Weighted Anderson clusters for the spin-(½, 2) Heisenberg sawtooth chain

Each cell n ∈ ℤ has spins aₙ and bₙ of lengths ½ and 2 (ħ = 1), and

H = Σₙ [aₙ·bₙ + bₙ·aₙ₊₁ + aₙ·aₙ₊₁].

Bound the ground-state energy per cell, e, by sharing each coupling among its copies in a finite cluster, equally and then optimally.

Gaps come from the printed, rounded bounds.

If the translates of K add up to H, then e is at least K's lowest level. All bounds are verified and rounded outwards. On the consecutive sites a₁, b₁, a₂, equal shares give

K = a₁·b₁ + b₁·a₂ + a₁·a₂.

The sectors of K begin at −2.75 for total spin 1 (1 multiplet), −0.75 for 2 (2) and 2.25 for 3 (1). So e ≥ −2.75.

On the consecutive sites a₁, b₁, a₂, b₂ (written a₁…b₂), equal shares give

K = (1/2) (a₁·b₁ + a₂·b₂) + b₁·a₂ + a₁·a₂.

For total spin 3, with a₁ + b₁ and a₁ + b₁ + a₂ of lengths (3/2, 1), (3/2, 2), (5/2, 2) or (5/2, 3), the matrix is [[−9/4, √6/4, 0, 0], [√6/4, 0, 0, 0], [0, 0, −5/4, √6/4], [0, 0, √6/4, 3/2]]. The lowest sectors of K begin at −1.75 for total spin 1 (4 multiplets), −2.069 for 2 (4), −(9 + √105)/8 ≈ −2.406 for 3 (4) and −1.682 for 4 (3). So e ≥ −2.406.

The lowest multiplet has ⟨a₁·b₁⟩ = −1.50 and ⟨a₂·b₂⟩ = −1.06. To first order, moving part of a positive coupling to a copy with a higher mean raises the level. Optimizing and rounding gives

K = 0.21 a₁·b₁ + 0.79 a₂·b₂ + b₁·a₂ + a₁·a₂.

For total spin 3, with a₁ + b₁ and a₁ + b₁ + a₂ of lengths (3/2, 1), (3/2, 2), (5/2, 2) or (5/2, 3), the matrix is [[−49/25, 79√6/200, 0, 0], [79√6/200, 87/200, 0, 0], [0, 0, −77/50, 79√6/200], [0, 0, 79√6/200, 213/200]]. The lowest sectors of K begin at −1.391 for total spin 1, −1.851 for 2, −2.30203 for 3 and −2.290 for 4. So e ≥ −2.303. This cluster's −2.301 in the table below uses the shares before rounding.

Matrix-product states of bond dimension χ give e ≤ −2.2748 (χ = 2), −2.27673 (χ = 4) and −2.27679 (χ = 8 to 48). For 8 of the 12 clusters tried, picked by their results, the table has the lower bound with equal shares, that level's total spin, and the bound with optimized shares. A gap is the distance to −2.27679 as a fraction of |e| ≈ 2.27679.

cluster | spins | states | equal shares | total spin | gap | optimized | gap | time
a₁b₁a₂ | 3 | 20 | −2.75 | 1 | 21% | −2.75 | 21% | 0.01 s
a₁…b₂ | 4 | 100 | −2.406 | 3 | 5.7% | −2.301 | 1.1% | 0.01 s
a₁…a₃ | 5 | 200 | −2.5 | 5/2 | 9.8% | −2.2781 | 0.058% | 0.02 s
a₁…b₃ | 6 | 1000 | −2.370 | 9/2 | 4.1% | −2.27764 | 0.037% | 0.07 s
a₁…a₄ | 7 | 2000 | −2.426 | 4 | 6.6% | −2.27709 | 0.013% | 0.09 s
b₁…b₄ | 7 | 5000 | −2.295 | 13/2 | 0.80% | −2.27764 | 0.037% | 1 s
a₁…b₄ | 8 | 10000 | −2.346 | 6 | 3.0% | −2.27708 | 0.013% | 2 s
a₁…a₅ | 9 | 20000 | −2.389 | 11/2 | 4.9% | −2.27698 | 0.0083% | 2 s

So −2.27698 ≤ e ≤ −2.27679. The lower bound comes from the row a₁…a₅, by a separate certificate that is not printed. Optimized, a₁…a₃ already beats the −2.295 of seven spins with equal shares. On a₁…a₄ optimizing gains 0.14891. With the rest kept equal, reweighting aₙ·bₙ alone recovers 39% of the unrounded gain; bₙ·aₙ₊₁ alone, 39%; aₙ·aₙ₊₁ alone, 0.7% (separate gains need not add up).

On a₁…a₅, the rounded shares below, listed from left to right, prove e ≥ −2.2848. This cluster's −2.27698 in the table above uses the shares before rounding. At the optimum, some state of the lowest level gives all copies of a term one mean. The means are uncertified.

term | copies' means at equal shares | new shares | common mean at the optimum | trial state
aₙ·bₙ | −1.50, −1.22, −1.23, −1.21 | 0.03, 0.3, 0.41, 0.26 | −1.232 | −1.232
bₙ·aₙ₊₁ | −1.21, −1.23, −1.22, −1.50 | 0.26, 0.41, 0.3, 0.03 | −1.232 | −1.232
aₙ·aₙ₊₁ | 0.20, 0.18, 0.18, 0.20 | 0.16, 0.34, 0.34, 0.16 | 0.187 | 0.187

Periodic rings have the uncertified energies per cell −2.2764 for 3 cells (above [−2.27698, −2.27679]) and −2.276850 for 4 (inside).

With coupling J on aₙ·aₙ₊₁, the cluster a₁…b₂ has these rounded best shares. The upper bounds use χ ≤ 16.

J | equal-share bound | shares of aₙ·bₙ | e ≥ | e ≤
0.25 | −2.582 | 0.1, 0.9 | −2.448 | −2.423
0.5 | −2.522 | 0.1, 0.9 | −2.390 | −2.373
1.5 | −2.300 | 0.32, 0.68 | −2.246 | −2.187
2 | −2.230 | 0.45, 0.55 | −2.228 | −2.108